Three Coulomb attractions of strengths 4, 4 and 1 between masses 1, 3 and 6

In the 3D continuum (ħ = 1), three particles with masses 1, 3 and 6 have
H = p₁²/2 + p₂²/6 + p₃²/12 − 4/r₁₂ − 4/r₁₃ − 1/r₂₃.
E is the bottom of the spectrum at zero total momentum.

Final and intermediate bounds are rounded outwards (lower ones down, upper ones up), with their coefficients rounded in the safe direction and the minima after the result to the nearest. Gaps come from the printed bounds.

1. Pairs. If the momentum k is conjugate to a separation r, then ak² − g/r is a hydrogen atom, so at least −g²/(4a). A sum of such terms is at least the sum of their minima. If each particle splits its kinetic energy equally among its pairs, they get a = 1/3, 7/24, 1/8, and E ≥ −(16/(1/3) + 16/(7/24) + 1/(1/8))/4 = −194/7 ≥ −27.72.

2. Pairs at zero total momentum. Each of these momenta is conjugate to its pair's separation, and is squared using p₁ + p₂ + p₃ = 0:
k₁₂ = 0.55p₁ − 0.45p₂, k₁₂² = 0.55p₁² + 0.45p₂² − 0.2475p₃²
k₁₃ = 5p₁/8 − 3p₃/8, k₁₃² = 5p₁²/8 − 15p₂²/64 + 3p₃²/8
k₂₃ = 2p₂/3 − p₃/3, k₂₃² = −2p₁²/9 + 2p₂²/3 + p₃²/3
The kinetic energy is at least 0.453k₁₂² + 0.435k₁₃² + 0.0969k₂₃², term by term:
p₁²: 0.55·0.453 + (5/8)·0.435 − (2/9)·0.0969 ≤ 1/2
p₂²: 0.45·0.453 − (15/64)·0.435 + (2/3)·0.0969 ≤ 1/6
p₃²: −0.2475·0.453 + (3/8)·0.435 + (1/3)·0.0969 ≤ 1/12
So E ≥ −(16/0.453 + 16/0.435 + 1/0.0969)/4 ≥ −20.61.

3. Local energy. The positive ψ = exp(−3r₁₂ − 24r₁₃/7 − 2r₂₃) cancels every 1/r, and by Barta's inequality E is at least the least value of
Hψ/ψ = −6 − 48/7 − 1 − (72/7)·cos θ₁ − 2·cos θ₂ − (8/7)·cos θ₃,
where θᵢ is the triangle's angle at i. With unit vectors eᵢ along the opposite sides, taken round the triangle, Σ wᵢ cos θᵢ = w₁w₂w₃(Σ 1/wᵢ² − |Σ eᵢ/wᵢ|²)/2. Here that vector's length is at least 7/8 − 7/72 − 1/2 ≥ 0, so the cosine terms are largest on a line with particle 3 in the middle, where they give 72/7 + 2 − 8/7 = 78/7. So E ≥ −25.

4. A trial state. Any state's mean energy bounds E from above. Put r₁₂ = x + y, r₁₃ = x + z, r₂₃ = y + z, with volume r₁₂r₁₃r₂₃ dx dy dz. For the weight exp(−αx − βy − γz), let Π = αβγ. In units of 1/Π³, the overlap (the integral of 1) is 2(α + β + γ)(αβ + αγ + βγ) − 4Π, and the integral of 1/r₁₂ is 2α²β² + (α + β + γ)Π. By parts, ψ = e^(−F) has ⟨p²⟩ = ⟨∇²F⟩/2. Take ψ = exp(−2r₁₂ − 5r₁₃/2 − 3r₂₃).
ψ² has (α, β, γ) = (9, 10, 11), Π = 990 and overlap 2·30·299 − 4·990 = 13980. 1/r₁₂ gives 2·90² + 29700 = 45900, 1/r₁₃ gives 2·99² + 29700 = 49302 and 1/r₂₃ gives 2·110² + 29700 = 53900.
Then p₁² gives 2·45900 + (5/2)·49302 = 215055, p₂² gives 2·45900 + 3·53900 = 253500 and p₃² gives (5/2)·49302 + 3·53900 = 284955. The kinetic energy is (1/2)·215055 + (1/6)·253500 + (1/12)·284955 = 694095/4 and the net attraction is 4·45900 + 4·49302 + 53900 = 434708.
Multiplying the exponents by λ gives ⟨H⟩ ≤ 12.413λ² − 31.094λ. At λ ≈ 1.252, E ≤ −31.094²/(4·12.413) ≤ −19.47.

Result: −20.61 ≤ E ≤ −19.47. Relative to the trial state's total binding, 19.47, the gaps are 42.4% (equal shares), 5.9% (tuned shares) and 28.4% (local energy). A large basis gives −19.63 (uncertified), 0.98 above the lower bound and 0.16 below the upper.

In the trial state at λ = 1.252, ⟨p₁²⟩ ≈ 24.113, ⟨p₂²⟩ ≈ 28.424 and ⟨p₃²⟩ ≈ 31.951. The pair terms of step 2 then average:
12: 0.453·18.145 − 4·4.1106 ≈ −8.22, against the minimum −8.83
13: 0.435·20.390 − 4·4.4153 ≈ −8.79, against the minimum −9.20
23: 0.0969·24.241 − 4.8271 ≈ −2.48, against the minimum −2.58

Second case. Three particles with masses 1, 3 and 6 have
H = p₁²/2 + p₂²/6 + p₃²/12 − 4/r₁₂ − 6/r₁₃ − 1/r₂₃.

1. Pairs. If each particle splits its kinetic energy equally among its pairs, they get a = 1/3, 7/24, 1/8, and E ≥ −(16/(1/3) + 36/(7/24) + 1/(1/8))/4 = −314/7 ≥ −44.86.

2. Pairs at zero total momentum.
k₁₂ = 0.46p₁ − 0.54p₂, k₁₂² = 0.46p₁² + 0.54p₂² − 0.2484p₃²
k₁₃ = 0.68p₁ − 0.32p₃, k₁₃² = 0.68p₁² − 0.2176p₂² + 0.32p₃²
k₂₃ = 2p₂/3 − p₃/3, k₂₃² = −2p₁²/9 + 2p₂²/3 + p₃²/3
The kinetic energy is at least 0.404k₁₂² + 0.488k₁₃² + 0.082k₂₃², term by term:
p₁²: 0.46·0.404 + 0.68·0.488 − (2/9)·0.082 ≤ 1/2
p₂²: 0.54·0.404 − 0.2176·0.488 + (2/3)·0.082 ≤ 1/6
p₃²: −0.2484·0.404 + 0.32·0.488 + (1/3)·0.082 ≤ 1/12
So E ≥ −(16/0.404 + 36/0.488 + 1/0.082)/4 ≥ −31.40.

3. Local energy. The positive ψ = exp(−3r₁₂ − 36r₁₃/7 − 2r₂₃) cancels every 1/r, and by Barta's inequality E is at least the least value of
Hψ/ψ = −6 − 108/7 − 1 − (108/7)·cos θ₁ − 2·cos θ₂ − (12/7)·cos θ₃,
where θᵢ is the triangle's angle at i. With unit vectors eᵢ along the opposite sides, taken round the triangle, Σ wᵢ cos θᵢ = w₁w₂w₃(Σ 1/wᵢ² − |Σ eᵢ/wᵢ|²)/2. Here that vector's length is at least 7/12 − 7/108 − 1/2 ≥ 0, so the cosine terms are largest on a line with particle 3 in the middle, where they give 108/7 + 2 − 12/7 = 110/7. So E ≥ −38.15.

4. A trial state. Take ψ = exp(−3r₁₂/2 − 3r₁₃ − 5r₂₃/2).
ψ² has (α, β, γ) = (9, 8, 11), Π = 792 and overlap 2·28·259 − 4·792 = 11336. 1/r₁₂ gives 2·72² + 22176 = 32544, 1/r₁₃ gives 2·99² + 22176 = 41778 and 1/r₂₃ gives 2·88² + 22176 = 37664.
Then p₁² gives (3/2)·32544 + 3·41778 = 174150, p₂² gives (3/2)·32544 + (5/2)·37664 = 142976 and p₃² gives 3·41778 + (5/2)·37664 = 219494. The kinetic energy is (1/2)·174150 + (1/6)·142976 + (1/12)·219494 = 258391/2 and the net attraction is 4·32544 + 6·41778 + 37664 = 418508.
Multiplying the exponents by λ gives ⟨H⟩ ≤ 11.397λ² − 36.918λ. At λ ≈ 1.620, E ≤ −36.918²/(4·11.397) ≤ −29.89.

Result: −31.40 ≤ E ≤ −29.89. Relative to the trial state's total binding, 29.89, the gaps are 50.1% (equal shares), 5.1% (tuned shares) and 27.6% (local energy). A large basis gives −30.11 (uncertified).

Since ⟨k²⟩ ≥ ⟨1/r⟩², step 2 also shows that the true ground state has Σ a(⟨1/r⟩ − g/(2a))² ≤ 31.40 − 29.89 = 1.51. Hence
⟨1/r₁₂⟩ lies within √(1.51/0.404) of 4/(2·0.404), so between 3.01 and 6.89; the trial state has 4.65.
⟨1/r₁₃⟩ lies within √(1.51/0.488) of 6/(2·0.488), so between 4.38 and 7.91; the trial state has 5.97.
⟨1/r₂₃⟩ lies within √(1.51/0.082) of 1/(2·0.082), so between 1.80 and 10.39; the trial state has 5.38.

Third case. Three particles with masses 1, 3 and 6 have
H = p₁²/2 + p₂²/6 + p₃²/12 − 4/r₁₂ − 6/r₁₃ − 3/r₂₃.

1. Pairs. If each particle splits its kinetic energy equally among its pairs, they get a = 1/3, 7/24, 1/8, and E ≥ −(16/(1/3) + 36/(7/24) + 9/(1/8))/4 = −426/7 ≥ −60.86.

2. Pairs at zero total momentum.
k₁₂ = 5p₁/8 − 3p₂/8, k₁₂² = 5p₁²/8 + 3p₂²/8 − 15p₃²/64
k₁₃ = 3p₁/4 − p₃/4, k₁₃² = 3p₁²/4 − 3p₂²/16 + p₃²/4
k₂₃ = 0.7p₂ − 0.3p₃, k₂₃² = −0.21p₁² + 0.7p₂² + 0.3p₃²
The kinetic energy is at least 0.335k₁₂² + 0.436k₁₃² + 0.175k₂₃², term by term:
p₁²: (5/8)·0.335 + (3/4)·0.436 − 0.21·0.175 ≤ 1/2
p₂²: (3/8)·0.335 − (3/16)·0.436 + 0.7·0.175 ≤ 1/6
p₃²: −(15/64)·0.335 + (1/4)·0.436 + 0.3·0.175 ≤ 1/12
So E ≥ −(16/0.335 + 36/0.436 + 9/0.175)/4 ≥ −45.44.

3. Local energy. The positive ψ = exp(−3r₁₂ − 36r₁₃/7 − 6r₂₃) cancels every 1/r, and by Barta's inequality E is at least the least value of
Hψ/ψ = −6 − 108/7 − 9 − (108/7)·cos θ₁ − 6·cos θ₂ − (36/7)·cos θ₃,
where θᵢ is the triangle's angle at i. Dropping the square leaves ((108/7)·6/(36/7) + (108/7)·(36/7)/6 + 6·(36/7)/(108/7))/2 = 814/49. So E ≥ −47.05.

4. A trial state. Take ψ = exp(−3r₁₂/2 − 5r₁₃/2 − 7r₂₃/2).
ψ² has (α, β, γ) = (8, 10, 12), Π = 960 and overlap 2·30·296 − 4·960 = 13920. 1/r₁₂ gives 2·80² + 28800 = 41600, 1/r₁₃ gives 2·96² + 28800 = 47232 and 1/r₂₃ gives 2·120² + 28800 = 57600.
Then p₁² gives (3/2)·41600 + (5/2)·47232 = 180480, p₂² gives (3/2)·41600 + (7/2)·57600 = 264000 and p₃² gives (5/2)·47232 + (7/2)·57600 = 319680. The kinetic energy is (1/2)·180480 + (1/6)·264000 + (1/12)·319680 = 160880 and the net attraction is 4·41600 + 6·47232 + 3·57600 = 622592.
Multiplying the exponents by λ gives ⟨H⟩ ≤ 11.558λ² − 44.726λ. At λ ≈ 1.935, E ≤ −44.726²/(4·11.558) ≤ −43.26.

Result: −45.44 ≤ E ≤ −43.26. Relative to the trial state's total binding, 43.26, the gaps are 40.7% (equal shares), 5.0% (tuned shares) and 8.8% (local energy). A large basis gives −43.38 (uncertified).

In the trial state at λ = 1.935, ⟨p₁²⟩ ≈ 48.546, ⟨p₂²⟩ ≈ 71.011 and ⟨p₃²⟩ ≈ 85.988. The pair terms of step 2 then average:
12: 0.335·36.817 − 4·5.7828 ≈ −10.80, against the minimum −11.94
13: 0.436·44.592 − 6·6.5657 ≈ −19.95, against the minimum −20.64
23: 0.175·65.309 − 3·8.0069 ≈ −12.59, against the minimum −12.86